Free energy of a spin-2 Heisenberg cluster of four sites

Quantum spins a, b, c, d of size 2 have H = ΣJ S·S′ = a·d + b·d + c·d + 2 b·c. With ħ and Boltzmann's constant 1, bound F = −T ln Z at T = 5.

Bounds are rounded outwards (lower ones down, upper ones up), and the gaps between them come from the printed numbers.

There are 5⁴ = 625 states. With X = S(S + 1) = 6, the means mₙ of Hⁿ over them are m₁ = 0, m₂ = ΣJ²XX′/3 = (3×6² + 4×6²)/3 = 84 and, with one triangle, bcd, m₃ = (2/3)ΣΠ(JX) − ΣJ³XX′/6 = (2/3)(432) − 396/6 = 222. Exact integer traces give the next ones as 82584/5, 102846, 22065888/5, 209045214/5.

Adding angular momenta, d·(a + b + c) ≥ −14 and 2 b·c ≥ −12, so H ≥ −26. Parallel spins give the ceiling 20.

Z/625 is the mean over the spectrum of φ(x) = exp(−(1/5)x), whose derivatives alternate in sign. A Gauss, Radau or Lobatto rule replaces the spectrum by a few weighted nodes with the same first K moments. It fixes none, one or both of those two ends as nodes, and the others are the roots of an orthogonal polynomial. By Hermite's remainder it overestimates Z if it has a node at −26, and otherwise underestimates it.
K = 2: Radau gives (21/190) φ(−26) + (169/190) φ(42/13) ≈ 20.035 + 0.466, so F ≥ −47.292.
   Radau gives (100/121) φ(−21/5) + (21/121) φ(20) ≈ 1.91435 + 0.00318, so F ≤ −35.443.
K = 3: Lobatto gives 0.04529 φ(−26) + 0.8270 φ(−363/218) + 0.1277 φ(20) ≈ 8.210 + 1.154 + 0.002, so F ≥ −43.375.
   Gauss, from the roots of 14x² − 37x − 1176, gives 0.57135 φ(−7.9385) + 0.42865 φ(10.581) ≈ 2.795 + 0.052, so F ≤ −37.420.
K = 4: Radau, from the roots of 23125x² − 157252x − 1631907, gives 0.0171701 φ(−26) + 0.65115 φ(−5.6625) + 0.3317 φ(12.46) ≈ 3.1125 + 2.0208 + 0.0274, so F ≥ −40.395.
   Radau, from the roots of 9210x² + 49610x − 463047, gives 0.395880 φ(−10.2781) + 0.5304 φ(4.892) + 0.07372 φ(20) ≈ 3.0925 + 0.1994 + 0.0014, so F ≤ −38.148.
K = 5: Lobatto, from the roots of x² + 1.7665x − 56.304, gives 0.0069536 φ(−26) + 0.4817 φ(−8.439) + 0.4488 φ(6.672) + 0.06254 φ(20) ≈ 1.260 + 2.605 + 0.118 + 0.001, so F ≥ −39.101.
   Gauss, from the roots of x³ − 4.5691x² − 184.55x + 161.80, gives 0.27473 φ(−11.973) + 0.5455 φ(0.8618) + 0.1798 φ(15.68) ≈ 3.012 + 0.459 + 0.008, so F ≤ −38.422.
K = 6: Radau, from the roots of x³ − 8.98271x² − 154.540x + 473.268, gives 0.0030944 φ(−26) + 0.3565223 φ(−10.35507) + 0.495201 φ(2.75633) + 0.1452 φ(16.58) ≈ 0.56093 + 2.82824 + 0.28534 + 0.00527, so F ≥ −38.704.
   Radau, from the roots of x³ + 5.87532x² − 128.294x − 363.305, gives 0.182475 φ(−13.4185) + 0.49435 φ(−2.6549) + 0.27571 φ(10.198) + 0.04746 φ(20) ≈ 2.6713 + 0.8407 + 0.0359 + 0.0009, so F ≤ −38.521.

Twenty traces took 0.1 s. Gaps are relative to −T ln 625 − F, which is 6.37 at the last row's midpoint, and K = 11 is skipped.
K | F ≥ | F ≤ | gap
6 | −38.704 | −38.521 | 2.9%
7 | −38.584 | −38.545 | 0.61%
8 | −38.5606 | −38.5523 | 0.13%
9 | −38.5551 | −38.5536 | 0.024%
10 | −38.55419 | −38.55393 | 0.0041%
12 | −38.5539948 | −38.5539890 | 9.1×10⁻⁵%
For the lower bound at K = 6, the bond-by-bond floor −30 gives −38.777, and the floor −18.01 from a certified diagonalization gives −38.599.

The susceptibility has χT = tr M²e^(−H/T)/Z, with M = ΣSᶻ. The same rules bound that trace, on the spectrum weighted by M², and it is divided by the opposite bound on Z. The mean of M² over all states is ΣX/3 = 8, that of M²H is (2/9)ΣJXX′ = 40, and higher powers of H give 868, 53264/5, 1075652/5, 3437104. With K = 12:
T | F ≥ | F ≤ | χT ≥ | χT ≤
20 | −130.743 | −130.742 | 6.257 | 6.258
10 | −68.086 | −68.085 | 5.004 | 5.005
5 | −38.554 | −38.553 | 3.472 | 3.473
5/2 | −25.729 | −25.724 | 2.059 | 2.069
5/4 | −21.39 | −20.72 | 0.64 | 2.97